Which operators carry a lower bound: 7 electrons in 5 orbitals of H₃C···F···NH₂ with F 1.56 Å from C and 1.97 Å from N

The reacting complex H₃C···F···NH₂, with F 1.56 Å from C and 1.97 Å from N, in a straight line. We keep 7 electrons in 5 atom-centred combinations of ROHF/6-31G orbitals of the doublet, and freeze the other 20. They are 1 = sp(F→C), 2 = sp(C→F), 3 = p(F), 4 = sp(N), 5 = p(N).

Let a_p and b_p remove an up and a down electron from orbital p, and E_pq = a_p†a_q + b_p†b_q. Then H = Σ h_pq E_pq + ½ Σ (pq|rs) (E_pq E_rs − δ_qr E_ps) is defined by these rounded integrals, with h_pq = h_qp and (pq|rs) = (qp|rs) = (rs|pq). Any others are set to zero. That can drop small repulsion integrals, apart from their mean field, which we add to h. With that and the rounding, this H is only a model of the active space. Energies are in millihartree.
h11 = −3917, h22 = −2147, h33 = −3652, h44 = −2865, h55 = −2661, h12 = −274, h13 = 3, h14 = 1, h15 = 61, h23 = 3, h24 = −10, h25 = 17, h34 = −2, h35 = 2, h45 = −154
(11|11) = 1062, (11|22) = 459, (11|33) = 858, (11|44) = 261, (11|55) = 279, (22|22) = 698, (22|33) = 384, (22|44) = 166, (22|55) = 169, (33|33) = 897, (33|44) = 268, (33|55) = 284, (44|44) = 775, (44|55) = 624, (55|55) = 696
(12|12) = 13, (13|13) = 63, (14|14) = 2, (15|15) = 3, (23|23) = 4, (35|35) = 3, (45|45) = 77
(11|12) = −11, (11|14) = 24, (11|15) = 11, (11|24) = −2, (11|25) = −2, (11|34) = 8, (11|35) = −4, (11|45) = 35, (22|12) = 19, (22|14) = 8, (22|24) = −3, (22|34) = 3, (22|45) = 13, (33|12) = −15, (33|14) = 16, (33|15) = 10, (33|25) = −2, (33|34) = 7, (33|35) = −3, (33|45) = 35, (44|12) = −4, (44|14) = −5, (44|15) = 3, (44|24) = −3, (44|25) = −6, (44|35) = −2, (44|45) = 7, (55|12) = −5, (55|14) = −5, (55|15) = 3, (55|24) = −2, (55|25) = −7, (55|45) = 24
(13|35) = −4, (15|45) = −3

E₀ is the lowest energy of this finite-basis H for 7 electrons with total spin 1/2. ⟨H⟩ is linear in the moments γ_pq = ⟨E_pq⟩ and Γ(pq|rs) = ⟨E_pq E_rs⟩ − δ_qr γ_ps, the spin-free one- and two-electron reduced density matrices (RDMs). As H is real, we can take the state to be real, with γ_pq = γ_qp and Γ(pq|rs) = Γ(rs|pq) = Γ(qp|sr). Minimizing ⟨H⟩ over all values of the moments that meet a chosen set of necessary conditions is a semidefinite program, and gives a lower bound (the variational 2-RDM method, or bootstrap).

Our operators are the excitations E_pq, the triplet excitations M_pq = √6 b_p†a_q, the singlet pairs S_pq = b_q a_p + b_p a_q, the triplet pairs T_pq = √6 a_q a_p, the hole pairs S† and T†, and c_p = √2 a_p and c†. The square roots only clear fractions. Averaging a state over all directions of its spin leaves γ and Γ unchanged, so we always do so, for trial states too. Then γ and Γ determine the averages of our operators' products. Normal ordering gives
⟨E_pq†E_rs⟩ = δ_pr γ_qs + Γ(qp|rs)
⟨M_pq†M_rs⟩ = 3δ_pr γ_qs − Γ(qp|rs) − 2Γ(qs|rp)
⟨T_pq†T_rs⟩ = Γ(pr|qs) − Γ(ps|qr)
For holes, add 2δ_pq w_rs + 2δ_rs w_pq − δ_ps w_rq − δ_rq w_ps to each Γ(pq|rs), where w = δ − γ.

The N-representability conditions that we impose are:
- Sum rules, two for the number of electrons and one for the total spin: R = Σ γ_pp − 7, R_pq = Σ_r Γ(pq|rr) − 6γ_pq and V = Σ Γ(pq|qp) + 12 are zero.
- Box bounds: 0 ≤ γ_pp ≤ 2, 0 ≤ Γ(pp|qq) ≤ 4, and any other γ is within ±1 and Γ within ±2.
- ⟨A†A⟩ ≥ 0 for each single operator A above.
- The square O†O has ⟨O†O⟩ ≥ 0 for every real combination O of the operators in a chosen basis, so that their moment matrix ⟨A†B⟩ is positive semidefinite. It has a block for each type of operator, and the constant 1 counts as type E. Complete blocks give the P (S, T), Q (S†, T†) and G (E, M) conditions.

This H is small enough to diagonalize, so we do that first. To make a trial state, we take the main kets of the exact lowest state, and optimize and round their amplitudes. This trial state, which we don't normalize, gives an upper bound. In its kets, pq creates the singlet pair a_p†b_q† + a_q†b_p†, pp creates a_p†b_p†, and a lone p creates a_p†.
ψ = 200|11 33 44 5⟩ + 161|12 33 44 5⟩ + 72|22 33 44 5⟩ + 30|11 33 44 2⟩ + 25|33 44 55 1⟩ + 20|11 24 33 5⟩ + 16|33 44 55 2⟩ − 14|22 33 44 1⟩ − 11|14 22 33 5⟩ − 8|15 33 44 2⟩ − 5|11 44 55 3⟩ − 4|11 22 44 5⟩ + 4|11 33 55 4⟩ + 4|24 33 55 1⟩ − 3|12 44 55 3⟩ − 3|22 33 55 4⟩ − 2|11 33 55 2⟩ − |11 22 33 4⟩ − |11 25 44 3⟩ − |22 33 45 1⟩ + |22 33 55 1⟩
Its energy is U ≈ −13640.738, and its correlation energy, counted from the determinant of its most occupied natural orbitals, is 26. The orbitals hold 1.35, 0.66, 2.00, 1.99 and 1.00 electrons. By the gap we mean U minus the lower bound, and by a gain or loss a rise or fall of the lower bound. We also use E₀ to judge our progress and decide when to stop.

We start with all 111 operators in the basis. The bound is then −13641.356, and the gap is 0.618. Adding the T1 and T2 conditions as well, ⟨O†O + OO†⟩ ≥ 0 for every cubic O, would leave 0.085. The question is which of our operators the bound needs, if we let the gap grow to a limit of about 3.9. Choices are made before rounding, and ties or very near ties are broken arbitrarily. Gains, losses and computed bounds follow from the rounded gaps, so a very small gain or loss shows as zero. Moments, matrix entries, weights and other diagnostics are each rounded from unrounded values, so they can disagree in the last digits, or show as zero when small. Numbers are computed in floating point unless they are called proved. Proved bounds are rounded outwards, and the windows between them come from the printed numbers, as do percentages. By the minimizer we mean the optimal moments, taken near their analytic centre if they aren't unique.

Leaving aside the smallest blocks:
block | operators | gap without it | gap with no other block
E | 26 | 3.75 | 55.9
M | 25 | 2.007 | 146.7
S | 15 | 1.147 | 1027
S† | 15 | 10.76 | 826
T | 10 | 0.618 | 1653
T† | 10 | 0.782 | 1584

The dual solution is a certificate: it writes ⟨H⟩ as the bound plus nonnegative terms, such as weighted squares. A term's slack is its value in ψ, so the slacks add up to the gap and show where the bound, or ψ, falls short. In a tight certificate, an operator's square can therefore have a large weight only if the operator nearly annihilates ψ. A certificate's split into squares isn't unique, so squares that we quote in different places can come from different splits.

These are some of the certificate's main squares:
weight | operator | slack
337 | E55 + 0.76 E44 − 0.23 E11 − 2.18 + … | 0.15
112 | E22 + 0.9 E12 − 0.58 E41 − 0.65 + … | 0.09
85 | M12 − 0.57 M11 − 0.43 M21 + 0.38 M22 + … | 0.09
63 | S11† − 0.51 S22† + 0.5 S24† − 0.27 S12† + … | 0.04
18 | M22 − 0.68 M21 + 0.58 M42 + 0.43 M44 + … | 0.04
The operator M11 + 0.7 M21 puts an electron into the bonding combination of sp(F→C) and sp(C→F), φ1 + 0.7φ2 (where φ_p is orbital p), which already holds 1.96 electrons. So its square averages to only 0.072 in ψ, against 1.6 for M11 alone.
The operator S22† + 1.5 S12† puts an electron into the bonding combination of sp(C→F) and sp(F→C), φ2 + 1.5φ1, which already holds 1.96 electrons. So its square averages to only 0.11 in ψ, against 1.6 for S22† alone.
The operator M22 − 0.7 M21 takes an electron from the antibonding combination of sp(C→F) and sp(F→C), φ2 − 0.7φ1, which holds only 0.06 electrons. So its square averages to only 0.12 in ψ, against 1.6 for M22 alone.

Losses from leaving out sum rules instead: the R_pp → 0.012; the other R_pq → 0.000; the spin rules → 0.058; all but R → 0.162.

We first remove the whole of blocks T, c and c†, which leaves a gap of 0.618. We then try removing each operator in turn, and drop E23, E33, E34, E35, M33, M34, M43, S11, S13, S14, S23, S34, S35, S44 and S45, which add little. That leaves a gap of 0.635. From here we remove one operator at a time. Removing an operator is like adding an infinite ε to its diagonal entry in the moment matrix. As ε grows, the bound falls at the rate Z, the operator's diagonal entry in the certificate's Gram matrix. But Z shrinks as other operators take over, at first over the range r = −Z/(dZ/dε). So Zr is a rough guide to the loss. It is usually too low, and far too low if the others can't take over fully. One extra solve gives Z and r for every operator, from the interior-point solver's Hessian on the central path at a barrier weight of gap/200. The first time, we try every removal by solving again. After that we try the four with the least Zr, five at random, and those that lost least when last tried. We take the one that loses least, and the tables show it with a random sample of the others that we tried.

Next we remove these, with the gap after each: M41 → 0.639; M53 → 0.645; M23 → 0.647; E43 → 0.653.

With 72 operators left, the gap is 0.653. We try 11 removals, and show 6.
operator | Z | r | Zr | loss
E21 | 16 | 0.039 | 0.62 | 0.886
E25 | 0.62 | 0.057 | 0.035 | 0.096
S25 | 0.34 | 0.025 | 0.009 | 0.011
T13† | 58 | 0.00042 | 0.024 | 0.072
T35† | 10 | 0.00089 | 0.009 | 0.012
T45† | 66 | 0.00080 | 0.053 | 0.093
We remove S25, which takes a singlet pair from sp(C→F) and p(N).

With 71 operators left, the gap is 0.664. We try 11 removals, and show 6.
operator | Z | r | Zr | loss
E52 | 0.95 | 0.014 | 0.013 | 0.023
M35 | 3.2 | 0.0019 | 0.006 | 0.016
S15 | 0.085 | 0.14 | 0.012 | 0.016
S55 | 0.74 | 0.0084 | 0.006 | 0.322
T14† | 8.0 | 0.0014 | 0.011 | 0.024
T35† | 10 | 0.00088 | 0.009 | 0.012
We remove T35†, which puts a triplet pair into p(F) and p(N).
The new minimizer has γ45 = −0.0047 (−0.0063 in ψ; coefficient −308 in ⟨H⟩, counting every term with this moment) and γ24 = 0.1163 (0.1143 in ψ; coefficient −20 in ⟨H⟩). For A = T35†, B = T34† and C = T23†,
⟨A†A⟩ = 6 − 3γ33 − 3γ55 + Γ(33|55) − Γ(35|53) = 0.0002
⟨A†B⟩ = −3γ45 + Γ(33|45) − Γ(34|53) = −0.0013, ⟨B†B⟩ = 6 − 3γ33 − 3γ44 + Γ(33|44) − Γ(34|43) = 0.0002
⟨A†C⟩ = 3γ25 + Γ(23|35) − Γ(25|33) = 0.0013, ⟨B†C⟩ = 3γ24 + Γ(23|34) − Γ(24|33) = 0.0005, ⟨C†C⟩ = 6 − 3γ22 − 3γ33 + Γ(22|33) − Γ(23|32) = 0.002
So O = A + 0.9B − 0.5C has ⟨O†O⟩ = −0.0032, against 0.00061 in ψ.

Next we remove these, with the gap after each: E13 → 0.690; T23† → 0.699.

With 68 operators left, the gap is 0.699. We try 14 removals, and show 7.
operator | Z | r | Zr | loss
E31 | 15 | 0.0013 | 0.020 | 0.041
M11 | 27 | 0.0052 | 0.14 | 0.271
M44 | 5.3 | 0.0040 | 0.021 | 0.043
M54 | 0.013 | 1.4 | 0.018 | 0.027
S55 | 0.74 | 0.0089 | 0.007 | 0.356
T14† | 7.5 | 0.0012 | 0.009 | 0.029
T34† | 21 | 0.00089 | 0.019 | 0.014
We remove T34†, which puts a triplet pair into p(F) and sp(N).
The new minimizer has γ35 = 0.025 (0.020 in ψ; coefficient 4 in ⟨H⟩). For A = T34†, B = T45† and C = T15†,
⟨A†A⟩ = 6 − 3γ33 − 3γ44 + Γ(33|44) − Γ(34|43) = 0
⟨A†B⟩ = 3γ35 + Γ(34|45) − Γ(35|44) = 0.0046, ⟨B†B⟩ = 6 − 3γ44 − 3γ55 + Γ(44|55) − Γ(45|54) = 0.0163
⟨A†C⟩ = Γ(13|54) − Γ(14|53) = 0.013, ⟨B†C⟩ = −3γ14 + Γ(14|55) − Γ(15|54) = 0.121, ⟨C†C⟩ = 6 − 3γ11 − 3γ55 + Γ(11|55) − Γ(15|51) = 0.89
So O = A − 0.9B + 0.1C has ⟨O†O⟩ = −0.0054, against 0.00035 in ψ.

Next we remove these, with the gap after each: M54 → 0.738; S15 → 0.766; S33 → 0.781.

With 64 operators left, the gap is 0.781. We try 14 removals, and show 8.
operator | Z | r | Zr | loss
E24 | 0.41 | 0.062 | 0.025 | 0.039
E32 | 13 | 0.00076 | 0.010 | 0.041
E42 | 37 | 0.0014 | 0.052 | 0.091
E45 | 6.0 | 0.0014 | 0.008 | 0.163
M31 | 8.3 | 0.0027 | 0.022 | 0.042
S22 | 14 | 0.0059 | 0.083 | 0.585
S24 | 0.081 | 0.28 | 0.023 | 0.041
T14† | 10 | 0.0014 | 0.014 | 0.028
We remove T14†, which puts a triplet pair into sp(F→C) and sp(N).
The new minimizer has Γ(12|41) = −0.151 (−0.146 in ψ; coefficient 0 in ⟨H⟩). For A = T14†, B = T24†, C = T12† and D = T25†,
⟨A†A⟩ = 6 − 3γ11 − 3γ44 + Γ(11|44) − Γ(14|41) = 0.0021
⟨A†B⟩ = −3γ12 + Γ(12|44) − Γ(14|42) = 0.0016, ⟨B†B⟩ = 6 − 3γ22 − 3γ44 + Γ(22|44) − Γ(24|42) = 0.0006
⟨A†C⟩ = −3γ24 + Γ(11|24) − Γ(12|41) = −0.0062, ⟨B†C⟩ = 3γ14 + Γ(12|24) − Γ(14|22) = −0.0032, ⟨C†C⟩ = 6 − 3γ11 − 3γ22 + Γ(11|22) − Γ(12|21) = 0.0300
⟨A†D⟩ = Γ(12|45) − Γ(15|42) = 0.062, ⟨B†D⟩ = −3γ45 + Γ(22|45) − Γ(24|52) = 0.023, ⟨C†D⟩ = 3γ15 + Γ(12|25) − Γ(15|22) = −0.245, ⟨D†D⟩ = 6 − 3γ22 − 3γ55 + Γ(22|55) − Γ(25|52) = 2.05
So O = A − 0.8B − 0.7C − 0.1D has ⟨O†O⟩ = −0.0028, against 0.0010 in ψ.

Next we remove these, with the gap after each: T25† → 0.827; E24 → 0.860; S24 → 0.906; M35 → 0.952.

With 59 operators left, the gap is 0.952. We try 17 removals, and show 9.
operator | Z | r | Zr | loss
E42 | 35 | 0.0018 | 0.063 | 8.97
M21 | 16 | 0.013 | 0.21 | 0.367
M22 | 27 | 0.0079 | 0.21 | 0.456
M24 | 0.49 | 0.22 | 0.11 | 0.199
M31 | 13 | 0.0030 | 0.039 | 0.075
M42 | 12 | 0.0021 | 0.025 | 22.85
M44 | 7.2 | 0.0049 | 0.035 | 0.075
M55 | 0.058 | 2.2 | 0.13 | 0.240
S34† | 20 | 0.00080 | 0.016 | 28.17
We remove M44, which flips the spin in sp(N).

With 58 operators left, the gap is 1.027. We try 17 removals, and show 6.
operator | Z | r | Zr | loss
M14 | 1.2 | 0.12 | 0.14 | 0.253
M31 | 12 | 0.0031 | 0.037 | 0.064
M52 | 0.74 | 0.14 | 0.10 | 0.227
S24† | 25 | 0.0028 | 0.070 | 16.31
S34† | 25 | 0.00080 | 0.020 | 28.17
S35† | 12 | 0.0016 | 0.019 | 15.46
We remove M31, which moves an electron from sp(F→C) to p(F) and flips its spin.
The new minimizer has Γ(22|33) = 1.323 (1.318 in ψ). For A = M32, B = M31, C = M13 and D = M55,
⟨A†A⟩ = 3γ22 − 2Γ(22|33) − Γ(23|32) = 0.00248
⟨A†B⟩ = 3γ12 − 2Γ(12|33) − Γ(13|32) = 0.00115, ⟨B†B⟩ = 3γ11 − 2Γ(11|33) − Γ(13|31) = 0.0050
⟨A†C⟩ = −3Γ(13|23) = −0.0570, ⟨B†C⟩ = −3Γ(13|13) = 0.025, ⟨C†C⟩ = 3γ33 − 2Γ(11|33) − Γ(13|31) = 1.95
⟨A†D⟩ = −Γ(23|55) − 2Γ(25|53) = −0.027, ⟨B†D⟩ = −Γ(13|55) − 2Γ(15|53) = 0.027, ⟨C†D⟩ = −Γ(13|55) − 2Γ(15|53) = 0.03, ⟨D†D⟩ = 3γ55 − 3Γ(55|55) = 2.93
So O = A − 0.4B + 0.03C + 0.01D has ⟨O†O⟩ = −0.00035, against 0.00036 in ψ.

With 57 operators left, the gap is 1.091. We try 12 removals, and show 9.
operator | Z | r | Zr | loss
1 | 1203 | 0.00010 | 0.12 | 0.344
E25 | 0.67 | 0.043 | 0.029 | 0.100
M13 | 0.082 | 1.5 | 0.12 | 0.214
M15 | 1.2 | 0.068 | 0.082 | 0.153
M32 | 77 | 0.0059 | 0.45 | 23.09
S13† | 94 | 0.00056 | 0.053 | 19.83
S14† | 4.0 | 0.0067 | 0.027 | 13.19
S15† | 4.4 | 0.026 | 0.11 | 0.761
S34† | 28 | 0.0011 | 0.031 | 28.19
We remove E25, which moves an electron from p(N) to sp(C→F). That makes M11 matter more: its loss rises from 0.308 to 0.423.
The new minimizer has Γ(23|32) = −0.6623 (−0.6589 in ψ; coefficient 4 in ⟨H⟩) and Γ(15|23) = −0.006 (0.000 in ψ; coefficient 0 in ⟨H⟩). For A = E32, B = E31, C = E15 and D = E25,
⟨A†A⟩ = γ22 + Γ(23|32) = 0.00073
⟨A†B⟩ = γ12 + Γ(13|32) = 0.00082, ⟨B†B⟩ = γ11 + Γ(13|31) = 0.0017
⟨A†C⟩ = Γ(15|23) = −0.0065, ⟨B†C⟩ = Γ(13|15) = −0.0003, ⟨C†C⟩ = γ55 + Γ(15|51) = 0.387
⟨A†D⟩ = Γ(23|25) = 0.0017, ⟨B†D⟩ = Γ(13|25) = 0.0041, ⟨C†D⟩ = Γ(15|52) = −0.456, ⟨D†D⟩ = γ55 + Γ(25|52) = 0.616
So O = A − 0.6B + 0.13C + 0.1D has ⟨O†O⟩ = −0.00059, against 0.0010 in ψ.

Next we remove these, with the gap after each: T13† → 1.331; M51 → 1.428.

With 54 operators left, the gap is 1.428. We try 12 removals, and show 8.
operator | Z | r | Zr | loss
E31 | 14 | 0.0039 | 0.055 | 15.56
E32 | 15 | 0.0019 | 0.029 | 9.36
E41 | 15 | 0.010 | 0.15 | 10.51
E45 | 8.1 | 0.0023 | 0.019 | 0.216
M25 | 0.66 | 0.18 | 0.12 | 0.255
T12† | 57 | 0.0064 | 0.36 | 0.206
T24† | 11 | 0.0034 | 0.037 | 0.110
T45† | 101 | 0.0024 | 0.24 | 0.099
We remove T45†, which puts a triplet pair into sp(N) and p(N). That makes the constant matter more: its loss rises from 0.465 to 3.00.
The new minimizer has γ22 = 0.664 (0.659 in ψ) and Γ(12|51) = −0.162 (−0.146 in ψ; coefficient 0 in ⟨H⟩). For A = T45†, B = T12† and C = T15†,
⟨A†A⟩ = 6 − 3γ44 − 3γ55 + Γ(44|55) − Γ(45|54) = 0.015
⟨A†B⟩ = Γ(14|25) − Γ(15|24) = 0.0169, ⟨B†B⟩ = 6 − 3γ11 − 3γ22 + Γ(11|22) − Γ(12|21) = 0.030
⟨A†C⟩ = −3γ14 + Γ(14|55) − Γ(15|54) = 0.126, ⟨B†C⟩ = −3γ25 + Γ(11|25) − Γ(12|51) = 0.163, ⟨C†C⟩ = 6 − 3γ11 − 3γ55 + Γ(11|55) − Γ(15|51) = 0.89
So O = A + 0.8B − 0.3C has ⟨O†O⟩ = −0.013, against 0.0025 in ψ.

Next we remove T24†, which leaves a gap of 1.654.

With 52 operators left, the gap is 1.654. We try 12 removals, and show 6.
operator | Z | r | Zr | loss
E45 | 10 | 0.0027 | 0.027 | 0.115
M13 | 0.071 | 1.3 | 0.092 | 0.173
M24 | 0.30 | 0.26 | 0.078 | 0.131
S35† | 17 | 0.0016 | 0.027 | 15.73
S44† | 71 | 0.013 | 0.92 | 10.09
T12† | 44 | 0.0044 | 0.19 | 0.077
We remove T12†, which puts a triplet pair into sp(F→C) and sp(C→F).
The new minimizer has γ22 = 0.664 (0.659 in ψ) and Γ(12|51) = −0.164 (−0.146 in ψ; coefficient 0 in ⟨H⟩). For A = T12† and B = T15†,
⟨A†A⟩ = 6 − 3γ11 − 3γ22 + Γ(11|22) − Γ(12|21) = 0.0269
⟨A†B⟩ = −3γ25 + Γ(11|25) − Γ(12|51) = 0.1639, ⟨B†B⟩ = 6 − 3γ11 − 3γ55 + Γ(11|55) − Γ(15|51) = 0.898
So O = A − 0.2B has ⟨O†O⟩ = −0.0027, against 0.0025 in ψ.

Next we remove these, with the gap after each: T15† → 1.731; M13 → 1.881; E45 → 2.058; M14 → 2.285.

With 47 operators left, the gap is 2.285. We try 12 removals, and show 8.
operator | Z | r | Zr | loss
E31 | 11 | 0.0053 | 0.058 | 15.74
E32 | 15 | 0.0029 | 0.044 | 9.23
E41 | 22 | 0.014 | 0.31 | 16.02
M24 | 0.10 | 1.8 | 0.18 | 0.352
M25 | 0.74 | 0.18 | 0.13 | 0.271
M55 | 0.057 | 2.5 | 0.14 | 0.255
S14† | 6.0 | 0.0086 | 0.052 | 15.87
S34† | 19 | 0.0017 | 0.032 | 28.1
We remove M55, which flips the spin in p(N).
The new minimizer has Γ(11|22) = 0.585 (0.573 in ψ). For A = M12, B = M22, C = M52 and D = M55,
⟨A†A⟩ = 3γ22 − 2Γ(11|22) − Γ(12|21) = 0.32644
⟨A†B⟩ = −3Γ(12|22) = −0.72126, ⟨B†B⟩ = 3γ22 − 3Γ(22|22) = 1.6690
⟨A†C⟩ = −Γ(12|25) − 2Γ(15|22) = 0.1210, ⟨B†C⟩ = −3Γ(22|25) = −0.032, ⟨C†C⟩ = 3γ22 − 2Γ(22|55) − Γ(25|52) = 1.098
⟨A†D⟩ = −Γ(12|55) − 2Γ(15|52) = 0.0763, ⟨B†D⟩ = −Γ(22|55) − 2Γ(25|52) = 0.169, ⟨C†D⟩ = 3γ25 − 3Γ(25|55) = 0.26, ⟨D†D⟩ = 3γ55 − 3Γ(55|55) = 2.93
So O = A + 0.43B − 0.09C − 0.04D has ⟨O†O⟩ = −0.0010, against 0.0032 in ψ.

With 46 operators left, the gap is 2.540. We try 14 removals, and show 7.
operator | Z | r | Zr | loss
E22 | 178 | 0.0045 | 0.80 | 2.05
E31 | 11 | 0.0055 | 0.061 | 15.72
E32 | 15 | 0.0028 | 0.042 | 9.30
E41 | 22 | 0.011 | 0.24 | 16.12
M15 | 3.0 | 0.12 | 0.36 | 1.07
M24 | 0.093 | 1.9 | 0.18 | 0.341
S55 | 0.90 | 0.083 | 0.075 | 0.347
We remove M24, which moves an electron from sp(N) to sp(C→F) and flips its spin.
The new minimizer has Γ(11|22) = 0.583 (0.573 in ψ) and γ15 = −0.151 (−0.140 in ψ; coefficient 122 in ⟨H⟩). For A = M22, B = M21, C = M25 and D = M24,
⟨A†A⟩ = 3γ22 − 3Γ(22|22) = 1.6665
⟨A†B⟩ = 3γ12 − 3Γ(12|22) = 1.9289, ⟨B†B⟩ = 3γ11 − 2Γ(11|22) − Γ(12|21) = 2.377
⟨A†C⟩ = 3γ25 − 3Γ(22|25) = 0.095, ⟨B†C⟩ = 3γ15 − Γ(12|25) − 2Γ(15|22) = −0.336, ⟨C†C⟩ = 3γ55 − 2Γ(22|55) − Γ(25|52) = 2.10
⟨A†D⟩ = 3γ24 − 3Γ(22|24) = 0.251, ⟨B†D⟩ = 3γ14 − Γ(12|24) − 2Γ(14|22) = −0.214, ⟨C†D⟩ = 3γ45 − 2Γ(22|45) − Γ(24|52) = −0.05, ⟨D†D⟩ = 3γ44 − 2Γ(22|44) − Γ(24|42) = 3.97
So O = A − 0.84B − 0.2C − 0.1D has ⟨O†O⟩ = −0.012, against 0.0082 in ψ.

Next we remove these, with the gap after each: S22 → 3.14; S12 → 3.14; S55 → 3.14; M11 → 3.37.

Every removal that we try now would take the gap past our limit, so we stop. A check of all the removals shows that the cheapest, of E53, would raise it to 4.06. We end with these 41 operators, for which the bound is −13644.11 and the gap is 3.37:
Complete blocks: S†
Block E: all but E13, E23, E24, E25, E33, E34, E35, E43 and E45
Block M: M12, M15, M21, M22, M25, M32, M42, M45, M52

Losses don't add. Two operators that can stand in for each other lose more together than the sum, and two that need each other lose less. We try a random 40 of the 574 pairs that share an orbital or a block. These are the three that lose most relative to the sum, the two that lose least, and three more at random:
A | B | without A | without B | without both
E12 | E21 | 4.04 | 4.35 | 41.0
E14 | S13† | 4.87 | 30.3 | 34.5
E22 | S22† | 10.73 | 11.06 | 80.7
E31 | E41 | 15.58 | 16.28 | 16.78
E44 | M45 | 28.2 | 1.51 | 43.4
E54 | M52 | 3.72 | 2.08 | 9.05
E54 | S25† | 3.72 | 9.90 | 24.96
M15 | M25 | 1.33 | 1.07 | 1.43

The sum-of-squares certificate for the conditions that we chose, rounded to rational numbers and verified in exact arithmetic, proves E₀ ≥ −13644.11. These are some of its main squares:
weight | operator | slack
297 | E55 + 0.78 E44 − 0.18 E15 − 2.26 + … | 0.31
148 | E22 + 0.5 E12 − 0.2 E21 − 1.33 + … | 0.42
117 | M12 + 0.66 M22 − 0.2 M21 − 0.12 M15 + … | 0.39
105 | S12† + 0.79 S22† − 0.31 S25† − 0.2 S15† + … | 0.19
77 | S11† − 0.33 S22† + 0.14 S25† + 0.09 S24† + … | 0.07
55 | E11 − 0.54 E44 − 0.53 E12 + 0.24 E21 + … | 0.37
The operator M22 + 1.5 M12 puts an electron into the bonding combination of sp(C→F) and sp(F→C), φ2 + 1.5φ1, which already holds 1.96 electrons. So its square averages to only 0.23 in ψ, against 1.6 for M22 alone.

With the trial state, we have proved −13644.11 ≤ E₀ ≤ −13640.73, a window of 3.38, or 13% of ψ's correlation energy. Our earlier diagonalization gave E₀ ≈ −13640.82, so the lower bound is off by 3.29 and the upper by 0.09.